Weighted cluster bounds for the t–J model on the honeycomb lattice at n = 1/2

Spin-½ electrons move on an infinite two-dimensional lattice with sites A and B in each cell, and the operators c are projected so that no site is doubly occupied. Each cell's bonds, with the far end's cell offset in brackets, are A–B, B–A(1,0), B–A(0,1). Each site has three bonds.

  H = Σ_bonds [−t T_ij + J(S_i·S_j − (1/4) n_i n_j)],

with T_ij = Σ_σ (c†_iσ c_jσ + h.c.), n_i = n_i↑ + n_i↓ and S_i the spin at i. Here t = 1 and J = 0.2. There are n = 1/2 electrons per site, or 1 per cell, and e is the ground-state energy per site. How well do clusters of 2 to 10 sites bound e from below?

Bounds are rounded outwards (lower ones down, upper ones up), and a tiny safety margin can shift even round values. Unless stated otherwise, gaps and percentages come from the printed numbers.

Single bonds. First write H as a sum of two-site operators h.
  3 per cell: h = −T_12 + 0.2 S_1·S_2 − 0.05 n_1 n_2. With N = 0 to 2 electrons the lowest levels are 0, −1 and −0.2.
A bond holds N = 1 on average, and that level lies on the levels' lower convex hull, so e ≥ 3/2 × [−1] = −1.5000.

Upper bounds come from trial states. Uncorrelated sites, filled at random, have energy −0.01875. A Fermi sea with one fixed spin direction on each site (a net spin of 0.25 per site) gives e ≤ −0.7872. Separate strips holding 11/12 of the bonds, in matrix-product states of bond dimension 50, give e ≤ −0.7409. A gap is the distance from a lower bound to −0.7872, relative to the energy −0.01875 + 0.7872 ≈ 0.7685 gained over the uncorrelated sites.

Anderson's clusters. Averaging a ground state over the lattice's symmetries keeps its energy and gives equivalent terms equal means. All sites are equivalent. So if a cluster operator h has the same total coefficient, for each type of term, as one cell of H − μ Σ n_i, then 2e − μ = ⟨h⟩, which is at least the lowest level λ of h over all sectors of particle number and Sᶻ. Each bound has its own best μ, and a cluster's means refer to a mixture of the lowest states of h with the right density. The table gives the lower bound on e when each total is shared equally, and when the shares are optimized. Sites are named by position, so B10 is site B of cell (1,0).
row | sites | shape | bonds | largest sector | equal weights | optimized | gap | seconds
(a) | A00 B00 A01 | path | 2 | 6 | −1.0995 | −1.0989 | 41% | <0.1
(b) | A00 B00 A01 A10 | star | 3 | 12 | −1.0513 | −1.0501 | 34% | <0.1
(c) | A01 B01 A10 B10 A11 | path | 4 | 30 | −1.0571 | −1.0347 | 32% | <0.1
(d) | A00 B00 A01 B01 A10 | tree | 4 | 30 | −1.0286 | −0.9824 | 25% | <0.1
(e) | B00 A01 B01 A10 B10 A11 | 6-ring | 6 | 90 | −1.0001 | −1.0001 | 28% | <0.1
(f) | A01 B01 A02 B10 A11 B11 | tree | 5 | 90 | −0.9741 | −0.9404 | 20% | 0.1
(g) | A00 B00 A01 B01 A10 B10 A11 | 6-ring, one dangling site | 7 | 210 | −0.9526 | −0.9291 | 18% | 0.2
(h) | A01 B01 A02 B02 B10 A11 B11 | tree | 6 | 210 | −1.0017 | −0.9319 | 19% | 0.4
(i) | A01 B01 A02 B02 B10 A11 B11 A12 | 6-ring, two dangling sites | 8 | 560 | −0.9606 | −0.9162 | 17% | 0.6
(j) | A01 B01 A02 A10 B10 A11 B11 A20 | tree | 7 | 560 | −0.9659 | −0.9157 | 17% | 0.5
(k) | A01 B01 A02 B02 B10 A11 B11 A12 A21 | 6-ring, three dangling sites | 9 | 1680 | −0.9410 | −0.8977 | 14% | 2
(l) | B00 A01 B01 A02 B02 A10 B10 A11 B11 A12 | two 6-rings | 11 | 4200 | −0.9330 | −0.8957 | 14% | 3
(m) | A01 B01 A02 B02 B10 A11 B11 A12 B12 A21 | 6-ring, four dangling sites | 10 | 4200 | −0.9499 | −0.8897 | 13% | 7
With equal weights (c), (h), (i), (j) and (m) each lose to some smaller cluster. Optimized, (g) with 7 sites beats every equal-weight row. At equal size, optimized (f) beats (e), (j) beats (i) and (m) beats (l) despite having fewer bonds.

Number the sites as listed, from 1. Row (a) has bonds 12 23. Its optimized weights, at μ = −0.3, round to
  h = −3(T_12 + T_23)/2 + 0.6(S_1·S_2 + S_2·S_3)/2 − 0.15(n_1 n_2 + n_2 n_3)/2 + 0.3(n_1 + n_3)/2 + 0.3 n_2.
With 0, 1, 2, … electrons the lowest levels are about 0.00, −1.898, −1.898, 0.15. The proved minimum gives e ≥ [−1.8977 − 0.3]/2 ≥ −1.0989.

Row (d) has bonds 12 23 25 34. Its optimized weights, at μ = −0.08, round to
  h = −1.56(T_12 + T_25)/2 − 1.01 T_23 − 0.43 T_34 − 0.28(S_1·S_2 + S_2·S_5)/2 + 0.37 S_2·S_3 + 0.51 S_3·S_4 − 0.1(n_1 n_2 + n_2 n_5)/2 + 0.06 n_2 n_3 − 0.11 n_3 n_4 − 0.15(n_1 + n_5)/2 − 0.02 n_2 + 0.21 n_3 + 0.12 n_4.
The levels are about 0.00, −1.51, −1.885, −1.884, −1.80, −0.50. The proved minimum gives e ≥ [−1.8855 − 0.08]/2 ≥ −0.9828. A separate certificate, not shown, has less rounded coefficients, and its own minimum over all particle numbers gives −0.9824.

Row (f) has bonds 12 23 25 45 56. Its optimized weights, at μ = −0.17, round to
  h = −2.17(T_12 + T_23 + T_45 + T_56)/4 − 0.83 T_25 − 0.23(S_1·S_2 + S_2·S_3 + S_4·S_5 + S_5·S_6)/4 + 0.83 S_2·S_5 − 0.66(n_1 n_2 + n_2 n_3 + n_4 n_5 + n_5 n_6)/4 + 0.51 n_2 n_5 + 0.21(n_1 + n_3 + n_4 + n_6)/4 + 0.13(n_2 + n_5)/2.
The levels are about 0.00, −1.23, −1.711, −1.711, −1.710, −1.33, −0.44. The proved minimum gives e ≥ [−1.7108 − 0.17]/2 = −0.9404.

Row (k) has bonds 12 23 26 34 48 56 67 78 79. In its certificate, at μ = −0.16, h is the sum over rows of the coefficient times the average of the operators.
operators | equal share | mean at equal shares (uncertified) | optimized coefficient, rounded
T_ij, total −3:
  T_12, T_79 | 2/9 | 0.74 | −0.44
  T_23, T_78 | 2/9 | 0.52 | −0.72
  T_26, T_67 | 2/9 | 0.42 | −1.28
  T_34, T_48 | 2/9 | 0.66 | −0.33
  T_56 | 1/9 | 0.80 | −0.23
S_i·S_j, total 0.6:
  S_1·S_2, S_7·S_9 | 2/9 | −0.07 | −0.06
  S_2·S_3, S_7·S_8 | 2/9 | −0.08 | 0.15
  S_2·S_6, S_6·S_7 | 2/9 | −0.06 | 0.31
  S_3·S_4, S_4·S_8 | 2/9 | −0.02 | 0.21
  S_5·S_6 | 1/9 | −0.04 | −0.01
n_i n_j, total −0.15:
  n_1 n_2, n_7 n_9 | 2/9 | 0.12 | 0.13
  n_2 n_3, n_7 n_8 | 2/9 | 0.21 | −0.07
  n_2 n_6, n_6 n_7 | 2/9 | 0.23 | −0.21
  n_3 n_4, n_4 n_8 | 2/9 | 0.15 | −0.13
  n_5 n_6 | 1/9 | 0.08 | 0.13
n_i, total 0.32:
  n_1, n_9 | 2/9 | 0.47 | −0.08
  n_2, n_7 | 2/9 | 0.52 | 0.14
  n_3, n_8 | 2/9 | 0.52 | 0.16
  n_4 | 1/9 | 0.51 | 0.1
  n_5 | 1/9 | 0.45 | −0.08
  n_6 | 1/9 | 0.52 | 0.08
The levels are about 0.00, −0.96, −1.42, −1.56, −1.635, −1.636, −1.56, −1.42, −1.03, −0.15. The proved minimum gives e ≥ [−1.6356 − 0.16]/2 = −0.8978. A separate certificate with less rounded coefficients gives −0.8977. Equal weights let ⟨T_56⟩ exceed ⟨T_26⟩ by 0.38, and the optimum brings both to about 0.58.

Reweighting (k) gains 0.0433, or 28% of its gap at equal weights. By the unrounded bounds of separate runs, reweighting only T_ij gives 83% of that gain, only n_i n_j gives 38%, only S_i·S_j gives 5% and only n_i gives 3%. Reweighting all but T_ij gives 75%, all but n_i n_j gives 99%, all but S_i·S_j gives 91% and all but n_i gives 98%.

The gap 0.1105 of (k) splits among the terms of H by the difference of their uncertified means:
term | coefficient per site | mean in the bound | in the best trial state | part of the gap
T_ij | −1.5 | 0.580 | 0.525 | 0.083
S_i·S_j | 0.3 | −0.049 | 0.045 | 0.028
n_i n_j | −0.075 | 0.176 | 0.181 | −0.0004

Result: −0.8897 ≤ e ≤ −0.7872, a gap of 13%. The lower bound comes from row (m), by a separate certificate that is not shown.